The scattering length of the potential r⁴e^(−r²) in the s wave, bounded by its Born series

In the continuum in three dimensions, H = −∇² + g v(r) (ħ = 1, mass ½), with v(r) = r⁴e^(−r²). At zero energy and ℓ = 0 the radial function R approaches 1 − a/r. How tightly do N Born terms confine a at g = −1.08 and g = 2, and what changes with ℓ = 1?

Bounds are rounded outwards (lower ones down, upper ones up), as is the limit on the eigenvalues x, but coefficients in formulas go to the nearest. Percentages, except shares of μ, come from the printed numbers.

In the Born series a = m₀g − m₁g² + m₂g³ − …, each order inserts v and the zero-energy Green function 1/max(r, s) once more. Piecewise Taylor polynomials enclose these nested integrals in 0.3 s:

m₀ = ∫ r² v dr = 15√π/16 ≈ 1.661675
m₁ ≈ 1.386112, m₂ ≈ 1.177309, m₃ ≈ 1.001196, m₄ ≈ 0.8515111, m₅ ≈ 0.7242113

These are moments of a positive measure μ on the eigenvalues x of the Birman–Schwinger kernel K = √v (−∇²)⁻¹ √v, and a = ∫ g dμ/(1 + gx). Here Tr K = 1 and Tr K² ≈ 0.72947, which exceeds each x², so 0 < x < 1/1.17. For g > −1.17, Jensen's inequality for dμ shows that 1.66168g/(1 + 0.834165g) is below a for repulsion and above it for attraction. For x dμ it gives a ≤ 1.66168g − 1.38611g²/(1 + 0.849361g). For (1 − 1.17x)dμ, whose mean is (m₁ − 1.17m₂)/(m₀ − 1.17m₁) ≈ 0.216920, it gives a ≥ 0.0535041g/(1 + 0.216920g) + 1.60817g/(1 + 100g/117). With m₀m₂ − m₁² ≈ 0.035000, m₀m₃ − m₁m₂ ≈ 0.031781 and m₁m₃ − m₂² ≈ 0.0017132, the two-point Gauss rule sharpens the first formula to (1.66168g + 0.122760g²)/(1 + 0.908042g + 0.0489500g²). Decimals are shown rounded, while these formulas, the Born sums and the bounds use unrounded ones. The tables use such rules for N moments, fixing nodes at the ends of the range as needed (Radau, Lobatto), and gaps are relative to a as found by direct integration.

At g = −1.08 the sector has no bound state, since 1.08 < 1.17:
N | Born sum | lower | upper | gap
1 | −1.795 | −23.4 | −1.7 | 100%
2 | −3.411 | −22.9 | −18.1 | 22%
3 | −4.894 | −22.7 | −21.34 | 6.3%
4 | −6.257 | −22.36 | −21.6126 | 3.5%
5 | −7.508 | −21.653 | −21.615925 | 0.17%
6 | −8.657 | −21.61679 | −21.61599318 | 0.0037%
Direct integration (uncertified) gives −21.61599365, so the four-term sum misses by 71% and the Gauss rule by 0.016%.

At g = 2 the series diverges, its radius being below m₀/m₁ ≈ 1.199:
N | Born sum | lower | upper | gap
1 | 3.323 | 1.226 | 3.33 | 166%
2 | −2.221 | 1.245 | 1.277 | 2.5%
3 | 7.197 | 1.2617 | 1.2689 | 0.57%
4 | −8.822 | 1.266446 | 1.2678 | 0.11%
5 | 18.43 | 1.266462 | 1.2664903 | 0.0022%
Direct integration (uncertified) gives 1.2664887, so the upper bound has 97% of the slack at N = 4.

With ℓ = 1, R approaches r − a/r²:
m₀ = ∫ r⁴ v dr/3 = 35√π/32 ≈ 1.938621
m₁ ≈ 0.3623371, m₂ ≈ 0.07686737, m₃ ≈ 0.01663772
Now Tr K = 1/3 ≈ 0.33333 and Tr K² ≈ 0.050232, so 0 < x < 1/4.4. For g > −4.4, 0.497755g/(1 + 0.0700494g) + 1.44087g/(1 + 5g/22) ≤ a ≤ 1.93862g − 0.362337g²/(1 + 0.212143g). At g = −1.08 that is −2.6440 ≤ a ≤ −2.64195, around the integrated −2.642750, a gap of 0.078% instead of 6.3%. The Gauss rule (1.93862g + 0.119060g²)/(1 + 0.248319g + 0.00676148g²) gives a ≤ −2.642740. Numerically, the largest x is 1/4.597 instead of 1/1.176, and its share of μ 83% instead of 98%.